Eight protons and eight neutrons in the 0g9/2 shell with a delta force: bounds on the lowest I = 2, T = 0 level

Eight protons and eight neutrons occupy one j = 9/2 orbit, a finite basis of 20 states, as in the simplest model of ⁹⁶Cd on a ⁸⁰Zr core. In MeV,
H = −2 n₀ − 0.52 n₁ − 0.48 n₂ − 0.22 n₃ − 0.25 n₄ − 0.18 n₅ − 0.15 n₆ − 0.2 n₇ − 0.08 n₈ − 0.36 n₉,
where n_J counts the pairs of angular momentum J = 0, …, 9 (isospin 1 for even J, 0 for odd). The pair energies are those of an attractive contact force whose spin-triplet strength is 0.5 times its singlet strength, scaled and rounded. Bound E, the lowest of the six levels with total spin I = 2 and isospin T = 0.

Bounds are rounded outwards (lower ones down, upper ones up). Gaps and percentages come from the printed numbers.

⟨H⟩ depends only on the mean n_J ≥ 0, so minimizing it under any conditions that every state obeys bounds E from below. There are 16·15/2 = 120 pairs, so E ≥ 120·(−2) = −240. Written as a sum over pairs, T² fixes Y = n₀ + n₂ + n₄ + n₆ + n₈ at T(T + 1)/2 + 3·16·14/8 = 84. Likewise I² fixes X = 2 n₁ + 6 n₂ + 12 n₃ + 20 n₄ + 30 n₅ + 42 n₆ + 56 n₇ + 72 n₈ + 90 n₉ at I(I + 1) + 16·14·j(j + 1) = 6 + 5544 = 5550. These sum rules give −119.36, at n₀ = 623/12, n₈ = 385/12 and n₉ = 36.

The square of the rank-k multipole operator (k = 2, …, 9) can't be negative. Recoupled into pairs, it is G_k = 16 + 2 Σ R_k(J) n_J ≥ 0, with R_k(J) = −10(−1)^J{9/2 9/2 J; 9/2 9/2 k} (a 6j symbol). The isovector one (k ≥ 1) is G′_k = 48 + 2 (Σ_(J even) − 3 Σ_(J odd)) R_k(J) n_J ≥ 0. The four holes form pairs too. In a channel of w = 2J + 1 (singlet) or 3(2J + 1) (triplet) states, reordering the operators counts h_J = n_J + w(1 − 2·16/20) ≥ 0 of them, so n₀ ≥ 9/5, n₁ ≥ 9/5, n₂ ≥ 9, n₃ ≥ 21/5, n₄ ≥ 81/5, n₅ ≥ 33/5, n₆ ≥ 117/5, n₇ ≥ 9, n₈ ≥ 153/5 and n₉ ≥ 57/5. The SO(5) quasi-spin Casimir gives n₀ = [(16 − v)(10 − v)/4 + t(t + 1)]/10 at seniority v and reduced isospin t. State counting allows (v, t) = (2, 1) and (4, 0), with n₀ = 3 and 9/5, so n₀ ≤ 3.

Of these 28 inequalities the minimum violates 17. Each step imposes the violated one that raises the bound most. Only the closest runners-up are named, and bounds come from the unrounded minima.
1. Imposing n₀ ≤ 3 gives E ≥ −46.79, at n₀ = 3, n₂ = 587/11, n₈ = 304/11 and n₉ = 36. In its place, G₅ (which was −100) would give −63.79, G′₉ (which was −56) would give −67.59 and G₉ (which was −88) would give −72.29.
2. G₉ = 16 − (92378 n₀ − 75582 n₁ + 50388 n₂ − 27132 n₃ + 11628 n₄ − 3876 n₅ + 969 n₆ − 171 n₇ + 19 n₈ − n₉)/46189 is −48.2 there. Imposing G₉ ≥ 0 gives E ≥ −40.96, at n₀ = 3, n₁ ≈ 15.61, n₂ ≈ 32.56, n₈ ≈ 48.44 and n₉ ≈ 20.39. In its place, G′₃ (which was −86) would give −41.40, G′₁ (which was −203) would give −41.45 and G′₉ (which was −16) would give −42.97.
3. G′₉ = 48 − (92378 n₀ + 226746 n₁ + 50388 n₂ + 81396 n₃ + 11628 n₄ + 11628 n₅ + 969 n₆ + 513 n₇ + 19 n₈ + 3 n₉)/46189 is −70 there. Imposing G′₉ ≥ 0 gives E ≥ −37.15, at n₀ = 3, n₁ ≈ 4.89, n₂ ≈ 13.52, n₄ ≈ 7.96, n₆ ≈ 59.52 and n₉ ≈ 31.11. In its place, G′₂ (which was −70) would give −37.53.
4. G′₁ = 48 − (198 n₀ − 570 n₁ + 174 n₂ − 450 n₃ + 118 n₄ − 234 n₅ + 30 n₆ + 78 n₇ − 90 n₈ + 486 n₉)/99 is −134 there. Imposing G′₁ ≥ 0 gives E ≥ −32.56, at n₀ = 3, n₁ ≈ 4.12, n₂ ≈ 15.70, n₅ ≈ 14.93, n₆ ≈ 40.90, n₈ ≈ 24.40 and n₉ ≈ 16.95. In its place, G′₂ (which was −113) would give −34.24.
5. Imposing n₇ ≥ 9 gives E ≥ −32.15, at n₀ = 3, n₁ ≈ 4.38, n₂ ≈ 15.70, n₅ ≈ 9.45, n₆ ≈ 40.90, n₇ = 9, n₈ ≈ 24.40 and n₉ ≈ 13.17. In its place, G₅ (which was −16) would give −32.21.
6. G₃ = 16 − (6006 n₀ + 4550 n₁ + 2093 n₂ − 555 n₃ − 2429 n₄ − 2709 n₅ − 1120 n₆ + 1568 n₇ + 2940 n₈ − 1764 n₉)/3003 is −4.7 there. Imposing G₃ ≥ 0 gives E ≥ −31.82, at n₀ = 3, n₁ ≈ 4.89, n₂ ≈ 13.49, n₅ ≈ 8.70, n₆ ≈ 45.78, n₇ = 9, n₈ ≈ 21.74 and n₉ ≈ 13.41. In its place, n₃ ≥ 21/5 would give −31.98.
7. Imposing n₃ ≥ 21/5 gives E ≥ −31.65, at n₀ = 3, n₁ ≈ 3.57, n₂ ≈ 13.49, n₃ = 21/5, n₅ ≈ 5.18, n₆ ≈ 45.78, n₇ = 9, n₈ ≈ 21.73 and n₉ ≈ 14.05. In its place, G₅ (which was −5.4) would give −31.70.
8. Imposing n₅ ≥ 33/5 gives E ≥ −31.47, at n₀ = 3, n₁ ≈ 2.60, n₂ ≈ 14.41, n₃ = 21/5, n₅ = 33/5, n₆ ≈ 43.76, n₇ = 9, n₈ ≈ 22.84 and n₉ ≈ 13.60. In its place, G′₂ (which was −19) would give −31.61.
9. Imposing n₄ ≥ 81/5 gives E ≥ −31.44, at n₀ = 3, n₁ ≈ 2.60, n₂ ≈ 11.06, n₃ = 21/5, n₄ = 81/5, n₅ = 33/5, n₆ ≈ 23.03, n₇ = 9, n₈ ≈ 30.71 and n₉ ≈ 13.60. In its place, n₈ ≥ 153/5 would give −31.44.
10. Imposing n₆ ≥ 117/5 gives E ≥ −31.40, at n₀ = 3, n₁ ≈ 2.60, n₂ ≈ 10.90, n₃ = 21/5, n₄ = 81/5, n₅ = 33/5, n₆ = 117/5, n₇ = 9, n₈ ≈ 30.50 and n₉ ≈ 13.60.
11. Imposing n₈ ≥ 153/5 gives E ≥ −31.37, at n₀ = 3, n₁ = 147/55, n₂ = 54/5, n₃ = 21/5, n₄ = 81/5, n₅ = 33/5, n₆ = 117/5, n₇ = 9, n₈ = 153/5 and n₉ = 744/55.
Now all 28 hold, and G₉, G′₉, G′₁ and G₃ are no longer tight. The linear program's multipliers give a certificate, in which no term after the first is negative in this sector. Using Σ n_J = 120,
H = −345/11 + (83/55) (3 − n₀) + (61/275) h₇ + (31/110) h₃ + (159/550) h₅ + (9/44) h₄ + (291/1100) h₆ + (7/25) h₈ + (9/275) (Y − 84) + (1/550) (X − 5550) ≥ −345/11.
Leaving out one group at a time, the linear program falls to −32.70 without seniority and to −31.87 without the hole pairs, and can spare the G′_k, the even-rank G_k or the odd-rank G_k.

Trial states in this sector bound E from above. One of greatest G₂, with n_J ≈ 2.67, 2.45, 10.77, 4.52, 16.54, 6.63, 23.41, 9.00, 30.60, 13.40, gives E ≤ −30.69. The best I = 2, T = 0 vector in 136 determinants (50 ms), with n_J ≈ 2.96, 2.23, 10.44, 4.59, 16.43, 6.82, 23.48, 9.21, 30.69, 13.15, gives E ≤ −30.98. The best vector's excess of 0.39 MeV over −31.37 comes from the certificate's terms (multiplier times value in the unrounded state), led by (31/110)·0.390 for h₃ (28%), (83/55)·0.0418 for (3 − n₀) (16%), (159/550)·0.216 for h₅ (16%), (61/275)·0.213 for h₇ (12%) and (9/44)·0.230 for h₄ (12%). The other 16% is rounding and smaller terms.

For O of the form a†a†a† (T1) or a†a†a (T2), the three-body terms of O†O + OO† ≥ 0 cancel, which leaves 49 matrix conditions on the n_J, of size ≤ 10. Step 11 violates seven, above all T2 at rank 11/2 and isospin 1/2. With all 49, a minimum (uncertified) has n_J ≈ 3.00, 2.69, 10.55, 4.25, 16.36, 6.65, 23.40, 9.00, 30.69, 13.41.
conditions | E ≥ | gap | time
sum rules | −119.36 | 3373% | <1 ms
linear program | −31.37 | 15% | 3 ms
+ T1 | −31.37 | 15% | 20 ms
+ T2 | −31.28 | 11% | 70 ms
Gaps to the upper bound are shares of the 2.62 MeV of binding below −28.36, the mean energy of all T = 0 states. So −31.28 ≤ E ≤ −30.98 MeV, with the lower bound from the T2 row, whose own certificate isn't printed.

Nearby spins have these numbers of levels, two lower bounds and upper bound.
I | levels | linear program | + T1, T2 | E ≤
0 | 3 | −32.70 | −32.34 | −32.30
2 | 6 | −31.37 | −31.28 | −30.98
3 | 2 | −29.55 | −29.34 | −28.71
4 | 7 | −31.33 | −31.21 | −30.60
5 | 4 | −29.49 | −29.27 | −28.71
6 | 7 | −31.22 | −31.10 | −30.40
7 | 4 | −29.36 | −29.18 | −28.67
8 | 7 | −31.07 | −30.95 | −30.28
The lowest T = 0 level lies at or below −32.30. Run on all 15 possible spins, listed or not, the linear program proves that it has I = 0, the least bound among the rest being −31.37 at I = 2.